Closed-form bounds for a 16-site piece of the square lattice in the Hubbard model

The sites, with one orbital each, lie on a square grid:

 1   2   3   4   5   6   7   8
         9  10      11  12  13
            14  15  16

The 19 nearest-neighbour bonds are 1–2–…–8, 9–10, 11–12–13, 14–15–16, 3–9, 4–10, 6–11, 7–12, 8–13, 10–14 and 11–16. The Hamiltonian is H = −t Σ hᵢⱼ + U Σ nᵢ↑nᵢ↓, where hᵢⱼ = Σσ (c†ᵢσ cⱼσ + h.c.) hops along a bond. Here t = 1 and U = 6, so energies are in units of t.

We bracket E₀, the lowest energy of this finite lattice model with 16 electrons, from the bond graph and its spectrum. Working figures are rounded, while bounds come from interval arithmetic.

Bounds are rounded outwards (lower ones down, upper ones up), and working figures to the nearest. Gaps and percentages come from the printed bounds.

The graph is bipartite, with the eight sites 1, 3, 5, 7, 10, 11, 13 and 15 on one sublattice and eight on the other, so by Lieb's theorem the ground state has spin 0. Its adjacency matrix A has no zero eigenvalues, and the eigenvalues are ±x, where y = x² solves y⁸ − 19y⁷ + 136y⁶ − 465y⁵ + 806y⁴ − 684y³ + 246y² − 31y + 1 = 0. So x = 2.5951, 2.3458, 1.6467, 1.3507, 1.2512, 0.6746, 0.3968 and 0.2205. Dropping the repulsion gives E₀ ≥ −2Σx ≥ −20.963.

At half filling the repulsion equals 3Σ(nᵢ − 1)². Shared equally among each site's bonds, it leaves 19 dimers, whose lowest states are singlets at w/2 − √(w²/4 + 4), with w the mean of 6/degree over the two ends.

degrees | bonds | w | energy ≥
1 and 2 | 1 | 9/2 | −0.7604
2 and 2 | 3 | 3 | −1.0000
2 and 3 | 9 | 5/2 | −1.1085
3 and 3 | 6 | 2 | −1.2361

These add up to −21.1535, worse than dropping the repulsion. Give each site all of its repulsion and half of each hop. Its d neighbours act as one orbital with hopping √d/2, so that star's lowest energy is 1.5 − √(2.25 + d). With one of degree 1, eight of degree 2 and seven of degree 3, E₀ ≥ −0.3028 − 8×0.5616 − 7×0.7913 = −10.3347.

Langer and Mattis's bound splits H − 24 by spin, into two copies of Tσ + 1.5Σsᵢ(nᵢσ − ½), where Tσ is one spin's hopping and sᵢ = 2nᵢ,−σ − 1 = ±1 is conserved. With s the diagonal matrix of those signs, each is at least −½tr√(A² + 2.25 − 1.5(As + sA)). Changing sign on one sublattice reverses only the last term, so by concavity it can be dropped:
E₀ ≥ 24 − tr√(A² + 2.25) ≈ 24 − 2(2.9974 + 2.7844 + 2.2275 + 2.0185 + 1.9533 + 1.6447 + 1.5516 + 1.5161) = −9.3870, and the certified bound is E₀ ≥ −9.388.

For upper bounds, let the two spins fill the negative levels of −A with opposite staggered potentials ±Δ. At Δ = 2.6, with ω = √(x² + Δ²), each eigenvalue ±x contributes −x²/ω to the hopping energy and Δ/ω to the total staggered moment.

x | eigenvalues | ω | x²/ω | Δ/ω
2.5951 | 2 | 3.6735 | 1.8333 | 0.7078
2.3458 | 2 | 3.5018 | 1.5714 | 0.7425
1.6467 | 2 | 3.0776 | 0.8811 | 0.8448
1.3507 | 2 | 2.9299 | 0.6227 | 0.8874
1.2512 | 2 | 2.8854 | 0.5426 | 0.9011
0.6746 | 2 | 2.6861 | 0.1694 | 0.9679
0.3968 | 2 | 2.6301 | 0.0599 | 0.9886
0.2205 | 2 | 2.6093 | 0.0186 | 0.9964

The hopping energy is −11.3980, and the moment per site is m = 0.87956. Each site's double occupancy is (1 − mᵢ²)/4, and uneven moments only lower the total, so this spin-density wave's repulsion is at most 24(1 − m²) ≈ 5.4330, and E₀ ≤ −5.964. A self-consistent unrestricted determinant reaches −5.980, with |n↑ − n↓| = 0.94 (1), 0.90 (8, 9, 13), 0.89 (2, 5, 14, 15, 16), 0.86 (7, 12) and 0.85 (3, 4, 6, 10, 11) on the sites in brackets.

A product of singlets puts the two-electron ground state on 1–2, 3–9, 4–10, 5–6, 7–12, 8–13, 11–16 and 14–15 (3 − √13 = −0.6056 each). The other 11 bonds average to zero, so E₀ ≤ −4.844.

With the unrestricted determinant, −9.388 ≤ E₀ ≤ −5.980, a gap of 57% of that state's binding energy from separate sites. The ground state is also a trial state at any other U′, with energy E₀ + (U′ − 6)D, where D = Σ⟨nᵢ↑nᵢ↓⟩. Langer and Mattis's bound is −16.295 at U′ = 1.5 and −3.640 at U′ = 20, so (−3.640 + 5.980)/14 ≤ D ≤ (−5.980 + 16.295)/4.5. The mean double occupancy D/16 therefore lies between 0.010 and 0.144.